Rotating before bounding: the XXZ model on an open chain of three sites

Each site has a spin ½ with Pauli matrices X, Y, Z, and a string is a product of these. Enclose the lowest eigenvalue E₀ of
  (a) H = −2X₁X₂ − 2Y₁Y₂ − 2X₂X₃ − 2Y₂Y₃ + 3Z₁Z₂ + 3Z₂Z₃
  (b) H = X₁X₂ + Y₁Y₂ + X₂X₃ + Y₂Y₃ + Z₁Z₂ + Z₂Z₃

Bounds, including intermediate ones, are rounded outwards (lower ones down, upper ones up). Percentages come from the rounded numbers as printed.

(a) A sum Σ aP of mutually anticommuting strings squares to Σ a², so it is at least −√(Σ a²). Splitting the terms into such groups,
  −2X₁X₂ + 3Z₂Z₃ ≥ −√(4 + 9) = −√13
  3Z₁Z₂ − 2Y₂Y₃ ≥ −√(9 + 4) = −√13
  −2Y₁Y₂ − 2X₂X₃ ≥ −√(4 + 4) = −2√2
and E₀ ≥ −2√2 − 2√13 ≥ −10.0396.

A unitary U = exp(iθG/2) keeps the spectrum but changes this bound, so G and θ can be chosen to improve it. A string P that anticommutes with G becomes U†PU = cP + i·sPG, where c = cos θ and s = sin θ. G = Z₁Y₂X₃ with c = 0.6, s = −0.8 sends
  −2Y₁Y₂ → −1.2Y₁Y₂ − 1.6X₁X₃, −2X₂X₃ → −1.2X₂X₃ − 1.6Z₁Z₂, −2Y₂Y₃ → −1.2Y₂Y₃ + 1.6Z₁Z₃, 3Z₁Z₂ → 1.8Z₁Z₂ − 2.4X₂X₃
and gives H′ = −2X₁X₂ − 1.2Y₁Y₂ − 1.6X₁X₃ − 3.6X₂X₃ + 0.2Z₁Z₂ − 1.2Y₂Y₃ + 1.6Z₁Z₃ + 3Z₂Z₃.
G = Y₁X₂Z₃ with c = 0.6, s = −0.8 sends
  −2X₁X₂ → −1.2X₁X₂ − 1.6Z₁Z₃, −1.2Y₁Y₂ → −0.72Y₁Y₂ + 0.96Z₂Z₃, −3.6X₂X₃ → −2.16X₂X₃ + 2.88Y₁Y₃, 1.6Z₁Z₃ → 0.96Z₁Z₃ − 1.28X₁X₂, 3Z₂Z₃ → 1.8Z₂Z₃ + 2.4Y₁Y₂
and gives H″ = −2.48X₁X₂ − 0.64Z₁Z₃ + 1.68Y₁Y₂ + 2.76Z₂Z₃ − 1.6X₁X₃ − 2.16X₂X₃ + 2.88Y₁Y₃ + 0.2Z₁Z₂ − 1.2Y₂Y₃.

Grouping again,
  −2.48X₁X₂ + 2.76Z₂Z₃ + 2.88Y₁Y₃ ≥ −4.698
  0.2Z₁Z₂ − 1.6X₁X₃ − 1.2Y₂Y₃ ≥ −2.01
  1.68Y₁Y₂ − 2.16X₂X₃ − 0.64Z₁Z₃ ≥ −2.811
so E₀ ≥ −9.519.

For an upper bound, use the original H and take the state (unnormalized, with Z = 1 on ↑):
  2|↑↑↓⟩ + 5|↑↓↑⟩ + |↑↓↓⟩ + 2|↓↑↑⟩ + 2|↓↑↓⟩ + |↓↓↑⟩ on sites 1, 2 and 3, with ⟨X₁X₂⟩ = ⟨Y₁Y₂⟩ = ⟨X₂X₃⟩ = ⟨Y₂Y₃⟩ = 8/13, ⟨Z₁Z₂⟩ = ⟨Z₂Z₃⟩ = −29/39
This gives ⟨H⟩ = −2·(8/13) − 2·(8/13) − 2·(8/13) − 2·(8/13) + 3·(−29/39) + 3·(−29/39) = −122/13 ≤ −9.3846.

Hence −9.519 ≤ E₀ ≤ −9.3846, a gap of 1.4% of the trial energy's depth below the spectrum's mean (at 0). Numerically (uncertified) E₀ ≈ −9.4031, so the lower bound has 86% of the slack.

(b) Grouping the terms,
  X₁X₂ + Z₂Z₃ ≥ −√(1 + 1) = −√2
  Z₁Z₂ + Y₂Y₃ ≥ −√(1 + 1) = −√2
  Y₁Y₂ + X₂X₃ ≥ −√(1 + 1) = −√2
and E₀ ≥ −3√2 ≥ −4.2427.

G = Y₁Z₂X₃ with c = 0.6, s = −0.8 sends
  Y₁Y₂ → 0.6Y₁Y₂ + 0.8X₂X₃, X₂X₃ → 0.6X₂X₃ − 0.8Y₁Y₂, Z₁Z₂ → 0.6Z₁Z₂ − 0.8X₁X₃, Z₂Z₃ → 0.6Z₂Z₃ + 0.8Y₁Y₃
and gives H′ = X₁X₂ − 0.2Y₁Y₂ + 1.4X₂X₃ + Y₂Y₃ + 0.6Z₁Z₂ − 0.8X₁X₃ + 0.6Z₂Z₃ + 0.8Y₁Y₃.
G = Z₁X₂Y₃ with c = 0.6, s = −0.8 sends
  X₁X₂ → 0.6X₁X₂ − 0.8Y₁Y₃, 1.4X₂X₃ → 0.84X₂X₃ + 1.12Z₁Z₃, Y₂Y₃ → 0.6Y₂Y₃ − 0.8Z₁Z₂, 0.6Z₁Z₂ → 0.36Z₁Z₂ + 0.48Y₂Y₃, 0.8Y₁Y₃ → 0.48Y₁Y₃ + 0.64X₁X₂
and gives H″ = 1.24X₁X₂ − 0.32Y₁Y₃ − 0.2Y₁Y₂ + 0.84X₂X₃ + 1.12Z₁Z₃ + 1.08Y₂Y₃ − 0.44Z₁Z₂ − 0.8X₁X₃ + 0.6Z₂Z₃.

Grouping again,
  1.24X₁X₂ + 1.12Z₁Z₃ + 1.08Y₂Y₃ ≥ −1.99
  −0.44Z₁Z₂ + 0.84X₂X₃ − 0.32Y₁Y₃ ≥ −1.001
  −0.2Y₁Y₂ − 0.8X₁X₃ + 0.6Z₂Z₃ ≥ −1.02
so E₀ ≥ −4.011.

For an upper bound, use the original H and take the state:
  |↑↓↓⟩ − 2|↓↑↓⟩ + |↓↓↑⟩ on sites 1, 2 and 3, with ⟨X₁X₂⟩ = ⟨Y₁Y₂⟩ = ⟨Z₁Z₂⟩ = ⟨X₂X₃⟩ = ⟨Y₂Y₃⟩ = ⟨Z₂Z₃⟩ = −2/3
This gives ⟨H⟩ = −2/3 − 2/3 − 2/3 − 2/3 − 2/3 − 2/3 = −4.

Hence −4.011 ≤ E₀ ≤ −4, a gap of 0.28% of the trial energy's depth below the spectrum's mean (at 0). Numerically E₀ ≈ −4.0000, so the lower bound has all of the slack.